A sum of squares for three coupled anharmonic coordinates

(a) A particle in three dimensions has H = −∇² + V with V = 9x²z² + y⁴/4 + 2z⁴ + x²/2 − xy/4 (ħ²/2m = 1). E₀ is its lowest energy. Enclose E₀ between a sum of squares and a Gaussian.
(b) As in (a), with V = 9x²z² + y⁴/4 + 9z⁴ + x²/2 − xy/4.

Bounds are rounded outwards (lower ones down, upper ones up). Gaps and percentages come from the rounded numbers as printed.

(a) For any real vector field W, H = ΣAᵢ†Aᵢ + U with Aᵢ = ∂ᵢ + Wᵢ and U = V + div W − |W|². So E₀ ≥ min U.

W = (x/2, y/2, z/2) has div W = 3/2 and |W|² = x²/4 + y²/4 + z²/4, so
  U = 9x²z² + y⁴/4 + 2z⁴ + x²/4 − xy/4 − y²/4 − z²/4 + 3/2
    = (1/4)(y² − 1)² + 2(z² − 1/16)² + 9x²z² + (1/4)(x − y/2)² + 3y²/16 + 159/128
and E₀ ≥ 159/128 > 1.24.

W = (2x/3, 2y/3, 4z/3) has div W = 8/3 and |W|² = 4x²/9 + 4y²/9 + 16z²/9, so
  U = 9x²z² + y⁴/4 + 2z⁴ + x²/18 − xy/4 − 4y²/9 − 16z²/9 + 8/3
    = (1/4)(y² − 14/9)² + 2(z² − 4/9)² + 9x²z² + (1/18)(x − 9y/4)² + 5y²/96 + 5/3
and E₀ ≥ 5/3 > 1.66.

W = (3x/5, 3y/5, 6z/5) has div W = 12/5 and |W|² = 9x²/25 + 9y²/25 + 36z²/25, so
  U = 9x²z² + y⁴/4 + 2z⁴ + 7x²/50 − xy/4 − 9y²/25 − 36z²/25 + 12/5
    = (1/4)(y² − 28/25)² + 2(z² − 9/25)² + 9x²z² + (7/50)(x − 25y/28)² + 99y²/1120 + 1142/625
and E₀ ≥ 1142/625 > 1.82.

Upper bound. Let ψ² be Gaussian with covariance C = [[α, κ, 0], [κ, β, 0], [0, 0, δ]] and mean 0, so that its kinetic energy is tr C⁻¹/4. Here ⟨V⟩ = 9αδ + 3β²/4 + 6δ² + α/2 − κ/4. With α = 2/5, β = 3/5, δ = 1/5 and κ = 0, E₀ ≤ (5/8 + 5/12 + 5/4) + (18/25 + 27/100 + 6/25 + 1/5) = 2233/600 < 3.73.

So 1.82 ≤ E₀ ≤ 3.73, a gap of 53% of the zero-point energy (3.59). Numerically (uncertified) E₀ ≈ 3.585. On the same scale the lower bounds 1.24, 1.66 and 1.82 miss it by 65%, 54% and 49%, and the upper by 4.0%.

(b) W = (x/2, y/2, z/2) has div W = 3/2 and |W|² = x²/4 + y²/4 + z²/4, so
  U = 9x²z² + y⁴/4 + 9z⁴ + x²/4 − xy/4 − y²/4 − z²/4 + 3/2
    = (1/4)(y² − 7/6)² + 9(z² − 1/72)² + 9x²z² + (1/4)(x − y/2)² + 13y²/48 + 667/576
and E₀ ≥ 667/576 > 1.15.

W = (2x/3, 2y/3, 2z) has div W = 10/3 and |W|² = 4x²/9 + 4y²/9 + 4z², so
  U = 9x²z² + y⁴/4 + 9z⁴ + x²/18 − xy/4 − 4y²/9 − 4z² + 10/3
    = (1/4)(y² − 14/9)² + 9(z² − 2/9)² + 9x²z² + (1/18)(x − 9y/4)² + 5y²/96 + 185/81
and E₀ ≥ 185/81 > 2.28.

W = (3x/5, 3y/5, 2z) has div W = 16/5 and |W|² = 9x²/25 + 9y²/25 + 4z², so
  U = 9x²z² + y⁴/4 + 9z⁴ + 7x²/50 − xy/4 − 9y²/25 − 4z² + 16/5
    = (1/4)(y² − 2z²/5 − 28/25)² + (224/25)(z² − 33/140)² + 9x²z² + y²z²/5 + (7/50)(x − 25y/28)² + 99y²/1120 + 418/175
and E₀ ≥ 418/175 > 2.38.

Upper bound. Here ⟨V⟩ = 9αδ + 3β²/4 + 27δ² + α/2 − κ/4. With α = 1/3, β = 1/2, δ = 1/6 and κ = 0, E₀ ≤ (3/4 + 1/2 + 3/2) + (1/2 + 3/16 + 3/4 + 1/6) = 209/48 < 4.36.

So 2.38 ≤ E₀ ≤ 4.36, a gap of 47% of the zero-point energy (4.23). Numerically (uncertified) E₀ ≈ 4.234. On the same scale the lower bounds 1.15, 2.28 and 2.38 miss it by 73%, 46% and 44%, and the upper by 3.0%.